A vacancy with 18 nuclei, in a field

An electron spin 1/2 has H = 300 Sᶻ + Σ A S·I (model values, MHz) with 3 × ¹⁴N (I = 1, A = 4), 6 × ¹⁴N (I = 1, A = 3), 6 × ¹⁴N (I = 1, A = 2) and 3 × ¹¹B (I = 3/2, A = −5). Bound the lowest energy E at M = Sᶻ + Σ Iᶻ = −14, 0 and 6.

Bounds are rounded outwards (lower ones down, upper ones up), and the pieces' minima and the coefficients in Hψ/ψ are rounded down. Gains and percentages come from the printed bounds.

A star of bonds has no sign problem, so by Perron–Frobenius each group's total spin K is maximal in the lowest state, K = (3, 6, 6, 9/2). Give each a piece A S·K + βSᶻ − μm, with m = Sᶻ + Kᶻ. These sum to H − μM if Σβ = 300 + 3μ, and then E ≥ μM + the sum of their minima. Their lower Breit–Rabi levels are −A/4 − μm − ½√(A²(K+½)² + 2Aβm + β²), or AK/2 ± β/2 − μm in the stretched states m = ±(K+½). With μ = 0, β = (113, 111, 76, 0) gives E ≥ −62.695 − 64.712 − 44.138 − 11.250 = −182.795 at every M.

Barta's bound is E ≥ min Hψ/ψ for any ψ > 0, with the off-diagonal elements made negative. View a group as 2K qubits with n up, and take ψ = Π zⁿ. To the diagonal energy, flip-flops add −Σ|A|z(2K − n)/2 with the electron up, and −Σ|A|n/(2z) with it down.

M = −14. The basis state Sᶻ = −1/2, Kᶻ = (3, −6, −6, −9/2) gives E ≤ −(300 + 4×3 − 3×6 − 2×6 + 5×9/2)/2 = −152.25. With μ = −1.92 the minima are:
  A = 4, β = 202.44, at m = 5/2: −1 + 4.8 − ½√(14² + 4048.8 + 202.44²) ≥ −102.533
  A = 3, β = 80.37, at m = −13/2 (stretched): 9 − 40.185 − 12.48 ≥ −43.665
  A = 2, β = 23.12, at m = −11/2: −0.5 − 10.56 − ½√(13² − 508.64 + 23.12²) ≥ −18.041
  A = −5, β = −11.69, at m = −5 (stretched): −11.25 + 5.845 − 9.6 ≥ −15.005
So E ≥ −102.533 − 43.665 − 18.041 − 15.005 + 26.88 = −152.364. With z = (18.3, 2.46, 0.902, 0.542), Hψ/ψ is at least:
  electron up, Σn = 5: −146.649 + 38.6n₁ + 5.19n₂ + 1.902n₃ − 1.145n₄, least at (0, 0, 0, 5): −152.374
  electron down, Σn = 6: −140.25 − 2.11n₁ − 2.11n₂ − 2.109n₃ − 2.113n₄, least at (0, 0, 0, 6): −152.928
So E ≥ −152.928 by Barta. Diagonalizing 140 states certifies [−152.361929, −152.361928], with ⟨Kᶻ⟩ ≈ (2.91, −5.92, −5.99, −4.50).

M = 0. The basis state Sᶻ = −1/2, Kᶻ = (3, 6, −4, −9/2) gives E ≤ −(300 + 4×3 + 3×6 − 2×4 + 5×9/2)/2 = −172.25. With μ = −1.1 the minima are:
  A = 4, β = 99, at m = 5/2: −1 + 2.75 − ½√(14² + 1980 + 99²) ≥ −52.970
  A = 3, β = 99.5, at m = 11/2: −0.75 + 6.05 − ½√(19.5² + 3283.5 + 99.5²) ≥ −52.933
  A = 2, β = 106.1, at m = −9/2: −0.5 − 4.95 − ½√(13² − 1909.8 + 106.1²) ≥ −54.227
  A = −5, β = −7.9, at m = −5 (stretched): −11.25 + 3.95 − 5.5 ≥ −12.800
So E ≥ −52.970 − 52.933 − 54.227 − 12.800 = −172.93. With z = (9.48, 9.48, 9.48, 1), Hψ/ψ is at least:
  electron up, Σn = 19: −280.41 + 20.96n₁ + 15.72n₂ + 10.48n₃, least at (0, 0, 10, 9): −175.61
  electron down, Σn = 20: −140.25 − 2.211n₁ − 1.659n₂ − 1.106n₃, least at (6, 12, 2, 0): −175.636
So E ≥ −175.636 by Barta. Diagonalizing 1414 states certifies [−172.5015, −172.5014], with ⟨Kᶻ⟩ ≈ (2.99, 5.94, −3.93, −4.50).

M = 6. The basis state Sᶻ = −1/2, Kᶻ = (3, 6, 2, −9/2) gives E ≤ −(300 + 4×3 + 3×6 + 2×2 + 5×9/2)/2 = −178.25. With μ = −0.98 the minima are:
  A = 4, β = 89.06, at m = 5/2: −1 + 2.45 − ½√(14² + 1781.2 + 89.06²) ≥ −48.322
  A = 3, β = 87, at m = 11/2: −0.75 + 5.39 − ½√(19.5² + 2871 + 87²) ≥ −47.371
  A = 2, β = 128, at m = 1/2: −0.5 + 0.49 − ½√(13² + 256 + 128²) ≥ −64.835
  A = −5, β = −7, at m = −5 (stretched): −11.25 + 3.5 − 4.9 ≥ −12.650
So E ≥ −48.322 − 47.371 − 64.835 − 12.650 − 5.88 = −179.058. With z = (11, 15, 23, 1), Hψ/ψ is at least:
  electron up, Σn = 25: −560.25 + 24n₁ + 24n₂ + 24n₃, least at (6, 10, 0, 9): −176.25
  electron down, Σn = 26: −140.25 − 2.182n₁ − 1.6n₂ − 1.044n₃, least at (6, 12, 8, 0): −180.894
So E ≥ −180.894 by Barta. Diagonalizing 971 states certifies [−178.54684, −178.54683], with ⟨Kᶻ⟩ ≈ (2.99, 5.95, 2.06, −4.50).

Each bound's distance from the upper end of E's enclosure, relative to that end's gain below the basis state. The last two bounds optimize a log ψ that is quadratic in the n's:
M | gain | pieces | Barta | quadratic, lower | quadratic, upper
−14 | 0.111928 | 1.9% | 506% | −152.36237 (0.39%) | −152.361836 (0.082%)
0 | 0.2514 | 170% | 1247% | −172.711 (83%) | −172.5001 (0.52%)
6 | 0.29683 | 172% | 791% | −178.722 (59%) | −178.54603 (0.27%)